Klein–Gordon levels of a spinless particle in the exponential well, from both sides

In the continuum in two dimensions (ħ = c = 1, unit mass), (E − V)²ψ = (1 − ∇²)ψ with V = −0.4e^(−0.4r). Bound the lowest positive E for m = 0 and |m| = 1. Errors are relative to the binding energy 1 − E.

Bounds are rounded outwards (lower ones down, upper ones up). Errors come from the printed numbers.

In each sector, and for any φ(r), completing a square gives 1 − ∇² ≥ M = 1 + φ′ + (2|m| + 1)φ/r − φ². A solution needs (E − V)² ≥ M somewhere, and V ≤ 0, so E ≥ inf L with L = V + √M. From above, a trial energy E < 1 is at or above the level once ⟨(E − V)²⟩ ≥ 1 + ⟨p²⟩ in some state, so any reduced radial function u gives E ≤ ⟨V⟩ + √(1 + ⟨p²⟩ − ⟨V²⟩ + ⟨V⟩²). From a simple start, and with coefficients from convex optimization, each step adds the term that does best and can be rounded and proved in interval arithmetic, with near ties going to the shorter formula. A few of the others, picked by rank, are compared with it, using unrounded and uncertified optima. The tables give L at a few radii, the lower bound's error, and the time to round and prove it. Errors are measured from the middle of a validated node count's interval.

Take m = 0.
1. With φ = 0.4, M = 0.4/r + 0.84 and L ≥ 0.832, tightest at r ≈ 1.5.
2. Adding r/√(4 + r²) removes 91% of the error. That gain would be 99% as large with r e^(−0.2r) and 34% with e^(−2r). With φ = 0.041 + 0.429r/√(4 + r²), M = 0.041/r + 0.998319 + 0.858/√(4 + r²) − 0.035178r/√(4 + r²) − 0.184041r²/(4 + r²) − 0.429r²/(4 + r²)^(3/2) and L ≥ 0.8826, tightest at r ≈ 0.49, 2.2 and ∞.
3. Adding r e^(−0.1r) removes 36% of the error. That gain would be 92% as large with r/(100 + r²) and 9.6% with e^(−10r). With φ = 0.05 + 0.37r/√(4 + r²) + 0.0239r e^(−0.1r), φ′ + φ/r = 0.05/r + 0.37(8 + r²)/(4 + r²)^(3/2) + 0.00239(20 − r)e^(−0.1r) and L ≥ 0.8844, tightest at r ≈ 0.59, 2.3 and 15.
4. Adding r e^(−0.5r) removes 81% of the error. That gain would be 54% as large with r/√(0.25 + r²) and 29% with r/(10 + r). With φ = 0.001 − 0.09r/√(4 + r²) + 0.1535r e^(−0.1r) + 0.2141r e^(−0.5r), φ′ + φ/r = 0.001/r − 0.09(8 + r²)/(4 + r²)^(3/2) + 0.01535(20 − r)e^(−0.1r) + 0.10705(4 − r)e^(−0.5r) and L ≥ 0.88694, tightest at r ≈ 0.24 and 1.7.
A node count gives 0.887537 < E < 0.887538.
step | L(0.2) | L(0.93) | L(2.1) | L(3.9) | L(7) | error | time
1 | 1.316 | 0.851 | 0.842 | 0.887 | 0.923 | 49% | 20 ms
2 | 0.9046 | 0.8858 | 0.8829 | 0.8907 | 0.9050 | 4.4% | 80 ms
3 | 0.9170 | 0.8861 | 0.8847 | 0.8882 | 0.8912 | 2.8% | 0.1 s
4 | 0.88701 | 0.88713 | 0.88700 | 0.88869 | 0.88831 | 0.53% | 0.2 s
u = √r e^(−0.35r) has ⟨p²⟩ = 49/400 = 0.1225, ⟨V⟩ = −98/605 ≈ −0.16198 and ⟨V²⟩ = 196/5625 ≈ 0.03484, so the root is about 1.05541 and E ≤ 0.8935 (5.3%). u = √r e^(−0.547√(r² + 6.25)) has ⟨p²⟩ ≈ 0.129937, ⟨V⟩ ≈ −0.172121 and ⟨V²⟩ ≈ 0.036432, so the root is about 1.059779 and E ≤ 0.88766 (0.11%). The Schrödinger level, near 0.89273 with its rest mass, is too high by about 4.6%.

Take |m| = 1.
1. With φ = 0.26, M = 0.78/r + 0.9324 and L ≥ 0.9656, tightest at r = ∞.
2. Adding r/(25 + r²) removes 97% of the error. That gain would be 98% as large with r e^(−0.2r). With φ = 0.13 + 1.87r/(25 + r²), M = 0.39/r + 0.9831 + 7.48/(25 + r²) − 0.4862r/(25 + r²) − 7.2369r²/(25 + r²)² and L ≥ 0.98973, tightest at r ≈ 5.3.
A node count gives 0.990553 < E < 0.990554.
step | L(1) | L(3.3) | L(6) | L(11) | L(20) | error | time
1 | 1.0405 | 0.9742 | 0.9944 | 0.9967 | 0.9855 | 264% | 10 ms
2 | 1.00913 | 0.99033 | 0.98981 | 0.99112 | 0.99047 | 8.7% | 60 ms
u = r^(3/2) e^(−0.29r) has ⟨p²⟩ = 0.0841, ⟨V⟩ ≈ −0.049076 and ⟨V²⟩ ≈ 0.004992, so the root is about 1.039960 and E ≤ 0.99089 (3.6%). u = r^(3/2) e^(−0.308√(r² + 1.44)) has ⟨p²⟩ ≈ 0.088830, ⟨V⟩ ≈ −0.051463 and ⟨V²⟩ ≈ 0.005223, so the root is about 1.042236 and E ≤ 0.99078 (2.4%).

Without the node counts, the best bounds above put the step from one of these levels to the next between 0.1020 and 0.1039.